Delsarte–Yudin bounds for 98 pure states on ℂP² with the Coulomb repulsion 1/r

N = 98 pure states of a system with 3 levels act as classical particles. Unit vectors x and y have the distance r = √(1 − |⟨x,y⟩|²). The energy E sums 1/r over all 4753 pairs, and E₀ is its minimum.

Bounds are rounded outwards (lower ones down, upper ones up). Gaps come from the printed bounds.

With t = |⟨x,y⟩|², a pair has f(t) = 1/(1 − t)^(1/2). The zonal polynomials of ℂP² are P₁ = (3t − 1)/2, P₂ = (10t² − 8t + 1)/3, P₃ = (35t³ − 45t² + 15t − 1)/4, P₄ = (126t⁴ − 224t³ + 126t² − 24t + 1)/5, P₅ = (462t⁵ − 1050t⁴ + 840t³ − 280t² + 35t − 1)/6, … By the addition theorem, each structure factor S_k = 1 + (1/49) Σ_pairs P_k(t) is a sum of squares. For h = Σ c_k P_k,
E = 4802 c₀ − 49 h(1) + Σ_pairs (f − h) + 49 Σ_(k≥1) c_k S_k,
so E₀ ≥ 4802 c₀ − 49 h(1) if h ≤ f and c₁, c₂, … ≥ 0.

Where should h touch f? The uniform moments are ⟨t^j⟩ = 1/3, 1/6, 1/10, 1/15, 1/21, 1/28, … If S₁ to S_m vanished, a particle's 97 partners would have Σ t^j = 98⟨t^j⟩ − 1 = 95/3, 46/3, 44/5, 83/15, 11/3, 5/2, … up to j = m. Rule m, the Gauss or Radau quadrature for these sums, puts w partners at each root t of a polynomial. As f's derivatives are nonnegative, its Hermite interpolant there is an h ≤ f. Each has c_k ≥ 0, and proves E₀ ≥ 49 Σ w f. The last column is the rule's own 1 + Σ w P_(m+1)(t), which no real configuration can make negative. All entries are calculated from the unrounded t and w.
m | polynomial | t (w) | f(t) | lower bound | S_(m+1)
1 | 291t − 95 | 0.326 (97) | 1.218 | 5791 | −17
2 | t(95t − 46) | 0 (31.6), 0.484 (65.4) | 1.000, 1.392 | 6010 | −12
3 | 445t² − 338t + 40 | 0.147 (59.59), 0.613 (37.41) | 1.083, 1.607 | 6107.0 | −5.7
4 | t(200t² − 185t + 34) | 0 (14.89), 0.253 (56.11), 0.672 (26) | 1.000, 1.157, 1.746 | 6135.2 | −3.4
5 | 1085t³ − 1215t² + 345t − 19 | 0.072 (32.95), 0.345 (43.92), 0.703 (20.13) | 1.038, 1.235, 1.835 | 6144.16 | 0.16
At m = 6 the rule needs w = −2.5 at t = 0. Rule 5 has S₇ = 5.6, S₈ = −0.86, S₉ = −0.81, S₁₀ = 2.1, S₁₁ = 0.72.

For an explicit h of degree 4, round the nodes to 0, 0.25, 0.25, 0.65, 0.65 (doubled where h is tangent). Calculated unrounded and shown to 4 decimals, f's divided differences are
order 0: 1, 1.1547, 1.1547, 1.6903, 1.6903
order 1: 0.6188, 0.7698, 1.339, 2.4147
order 2: 0.604, 1.423, 2.6893
order 3: 1.2601, 3.1655
order 4: 2.9315
h = 1 + 0.6188t + 0.604t(t − 0.25) + 1.2601t(t − 0.25)² + 2.9315t(t − 0.25)²(t − 0.65)
= 1 + 0.4275t + 1.1099t² − 2.1111t³ + 2.9315t⁴
= 1.3118 + 0.9259 P₁ + 0.6494 P₂ + 0.3543 P₃ + 0.1163 P₄.
Here f − h = t(t − 0.25)²(t − 0.65)² f⁽⁵⁾(ξ)/120 ≥ 0, h(1) = 3.3577 and E₀ ≥ 6134.

Rule 5 violates S₈ ≥ 0. Linear programs go further, with h ≤ f proved in interval arithmetic.
degree | k > 5 held at S_k ≈ 0 | nearest shells t (w) with w ≥ 0.01, uncertified | lower bound | next S_k ≤ −0.002 (k ≤ 20) | seconds
8 | 8 | 0.082 (32.18), 0.35 (42.86), 0.704 (19.92) | 6144.35 | S₉ = −1.5 | 0.03
9 | 8, 9 | 0.212 (17.18), 0.378 (33.99), 0.707 (19.22) | 6144.81 | – | 0.03

The best of 1000 numerical descents has, numerically, 98 inequivalent sites, with t from 0.0002 to 0.777. Its verified energy gives 6144.81 ≤ E₀ ≤ 6147.04. Random positions average 6337.3, so the correlation energy (the amount that the upper bound saves) is 190.3. Relative to the correlation energy, the gap is 187% at degree 1, 72% at 2, 21% at 3, 6.2% at 4, 1.5% at 5, 1.4% at 8 and 1.2% at 9.

Of the remaining gap of 2.23, Σ (f − h) supplies 67.8% (all shares are uncertified, and from unrounded values). Here the trial's pairs are assigned to the relaxed optimum's nearest shell in t:
r | partners, relaxed | partners, trial | share of gap
0.541 | 19.2 | 19.51 | 48.6%
0.789 | 34.0 | 30.9 | 10.5%
0.888 | 17.2 | 20.73 | 1.1%
0.970 | 26.6 | 25.86 | 7.6%
The S_k supply 32.2%. Forbidding P_k at degree 9 adds the last column to the relative gap. A 0 means zero within the solvers' tolerance.
k | c_k | relaxed S_k | trial S_k | share of gap | loss
1 | 0.962 | 0 | 8.2×10⁻⁶ | under 0.1% | 579%
2 | 0.735 | 0 | 0.00016 | 0.3% | 157%
3 | 0.475 | 0 | 0.00096 | 1.0% | 60%
4 | 0.232 | 0 | 0.0069 | 3.5% | 17%
5 | 0.0688 | 0 | 0.045 | 6.8% | 4.6%
6 | 0 | 0.64 | 1.4 | 0% | 0
7 | 0 | 4.3 | 2.7 | 0% | 0
8 | 0.00855 | 0 | 0.61 | 11.6% | 0.11%
9 | 0.00926 | 0 | 0.44 | 9.0% | 0.24%

No slack term can exceed the gap, so a ground state has every r ≥ 0.17 (by interval bounds on the last f − h; the trial's least is 0.473) and S₁ ≤ 2.23/(49c₁) ≤ 0.048.